Delsarte–Yudin bounds for 57 particles on the sphere S⁴ with the Riesz repulsion 1/√r

N = 57 classical particles lie on the unit sphere in ℝ⁵, and r is the chord between two. The energy E sums 1/√r over all 1596 pairs, and E₀ is its minimum.

Bounds are rounded outwards (lower ones down, upper ones up). Gaps come from the printed bounds, and shares of the gap are rounded so that they add up.

With t = x·y = 1 − r²/2, a pair has f(t) = 1/(2 − 2t)^(1/4). The zonal polynomials of S⁴ are P₁ = t, P₂ = (5t² − 1)/4, P₃ = (7t³ − 3t)/4, P₄ = (21t⁴ − 14t² + 1)/8, P₅ = (33t⁵ − 30t³ + 5t)/8, P₆ = (429t⁶ − 495t⁴ + 135t² − 5)/64, … By the addition theorem, each structure factor S_k = 1 + (2/57) Σ_pairs P_k(t) is a sum of squares. For h = Σ c_k P_k,
E = 1624.5 c₀ − 28.5 h(1) + Σ_pairs (f − h) + 28.5 Σ_(k≥1) c_k S_k,
so E₀ ≥ 1624.5 c₀ − 28.5 h(1) if h ≤ f and c₁, c₂, … ≥ 0.

Where should h touch f? The uniform moments are ⟨t^j⟩ = 0, 1/5, 0, 3/35, 0, 1/21, 0, … If S₁ to S_m vanished, a particle's 56 partners would have Σ t^j = 57⟨t^j⟩ − 1 = −1, 52/5, −1, 136/35, −1, 12/7, −1, … up to j = m. Rule m, the Gauss or Radau quadrature for these sums, puts w partners at each root t of a polynomial. As f's derivatives are nonnegative, its Hermite interpolant there is an h ≤ f. Each has c_k ≥ 0, and proves E₀ ≥ 28.5 Σ w f. The last column is the rule's own 1 + Σ w P_(m+1)(t), which no real configuration can make negative. All entries are calculated from the unrounded t and w.
m | polynomial | t (w) | f(t) | lower bound | S_(m+1)
1 | 56t + 1 | −0.018 (56) | 0.8372 | 1336.1 | −13
2 | (t + 1)(275t − 47) | −1 (9.03), 0.171 (46.97) | 0.7071, 0.8812 | 1361.6 | −14
3 | 255t² + 20t − 47 | −0.470 (26.61), 0.392 (29.39) | 0.7636, 0.9522 | 1376.73 | −5.0
4 | (t + 1)(329t² − 54t − 47) | −1 (2.51), −0.305 (30.47), 0.469 (23.02) | 0.7071, 0.7868, 0.9850 | 1380.07 | −4.4
5 | 259t³ + 70t² − 91t − 10 | −0.696 (10.66), −0.105 (27.76), 0.530 (17.58) | 0.7369, 0.8202, 1.016 | 1381.678 | −0.79
6 | (t + 1)(567t³ + 91t² − 189t − 13) | −1 (0.53), −0.631 (12.25), −0.068 (26.41), 0.538 (16.81) | 0.7071, 0.7441, 0.8273, 1.020 | 1381.811 | 2.2
At m = 7, 147t⁴ + 420t³ + 42t² − 140t − 13 has a root outside (−1, 1). Rule 6 has S₈ = 4.4, S₉ = −1.3, S₁₀ = −0.13, S₁₁ = 1.1, S₁₂ = 1.6.

For an explicit h of degree 5, round the nodes to −0.7, −0.7, −0.1, −0.1, 0.5, 0.5 (doubled where h is tangent). Calculated unrounded and shown to 6 decimals, f's divided differences are
order 0: 0.736428, 0.736428, 0.821097, 0.821097, 1, 1
order 1: 0.108298, 0.141115, 0.186613, 0.298172, 0.5
order 2: 0.054694, 0.07583, 0.185932, 0.33638
order 3: 0.035227, 0.091751, 0.250746
order 4: 0.047103, 0.132496
order 5: 0.071161
h = 0.736428 + 0.108298(t + 0.7) + 0.054694(t + 0.7)² + 0.035227(t + 0.7)²(t + 0.1) + 0.047103(t + 0.7)²(t + 0.1)² + 0.071161(t + 0.7)²(t + 0.1)²(t − 0.5)
= 0.840819 + 0.208702t + 0.124493t² + 0.109169t³ + 0.12538t⁴ + 0.071161t⁵
= 0.876465 + 0.272432 P₁ + 0.166464 P₂ + 0.099349 P₃ + 0.047764 P₄ + 0.017251 P₅.
Here f − h = (t + 0.7)²(t + 0.1)²(t − 0.5)² f⁽⁶⁾(ξ)/720 ≥ 0, h(1) = 1.479725 and E₀ ≥ 1381.64.

Rule 6 violates S₉ ≥ 0. Linear programs go further, with h ≤ f proved in interval arithmetic.
degree | k > 6 held at S_k ≈ 0 | nearest shells t (w) with w ≥ 0.01, uncertified | lower bound | next S_k ≤ −0.002 (k ≤ 22) | seconds
9 | 9 | −0.589 (11.79), −0.058 (25.75), 0.539 (16.68) | 1381.824 | S₁₀ = −1.3 | 0.04
10 | 9, 10 | −0.404 (8.54), −0.031 (23.1), 0.541 (16.44) | 1381.843 | S₁₁ = −0.040 | 0.04
11 | 9, 10, 11 | −0.397 (8.51), −0.03 (22.98), 0.541 (16.44) | 1381.843 | S₁₇ = −0.18 | 0.04
17 | 9, 10, 17 | −0.364 (7.27), −0.028 (22.63), 0.542 (16.43) | 1381.844 | – | 0.05

The best of 1000 numerical descents has, numerically, 11 kinds of site, with t from −0.942 to 0.625. Its verified energy gives 1381.844 ≤ E₀ ≤ 1382.040. Random positions average 1407.01, so the correlation energy (the amount that the upper bound saves) is 24.97. Relative to the correlation energy, the gap is 184% at degree 1, 82% at 2, 21% at 3, 7.9% at 4, 1.4% at 5, 0.92% at 6, 0.87% at 9, 0.79% at 10, 0.79% at 11 and 0.78% at 17.

Of the remaining gap of 0.196, Σ (f − h) supplies 47.6% (all shares are uncertified, and from unrounded values). Here the trial's pairs are assigned to the relaxed optimum's nearest shell in t:
r | partners, relaxed | partners, trial | share of gap
0.958 | 16.4 | 17.12 | 40.1%
1.434 | 22.6 | 20.32 | 6.2%
1.652 | 7.27 | 9.26 | 0.3%
1.755 | 2.34 | 2.28 | under 0.1%
1.855 | 7.10 | 6.67 | 0.4%
1.998 | 0.24 | 0.35 | 0.6%
The S_k supply 52.4%, with 4.2% from those that the next table leaves out. Forbidding P_k at degree 17 adds the last column to the relative gap. A 0 means zero within the solvers' tolerance.
k | c_k | relaxed S_k | trial S_k | share of gap | loss
1 | 0.276 | 0 | 6.7×10⁻⁹ | under 0.1% | 732%
2 | 0.174 | 0 | 6.5×10⁻⁵ | 0.2% | 157%
4 | 0.0601 | 0 | 0.0032 | 2.8% | 19%
5 | 0.0256 | 0 | 0.033 | 12.3% | 5.8%
6 | 0.00650 | 0 | 0.22 | 21.2% | 0.24%
7 | 0 | 2.7 | 2.9 | 0% | 0
8 | 0 | 3.0 | 1.9 | 0% | 0
9 | 0.000818 | 0 | 0.35 | 4.2% | 0.096%
10 | 0.000792 | 0 | 0.64 | 7.5% | 0.081%

No slack term can exceed the gap, so a ground state has every r ≥ 0.39 (by interval bounds on the last f − h; the trial's least is 0.866) and S₁ ≤ 0.196/(28.5c₁) ≤ 0.025, or |Σx| ≤ 1.2.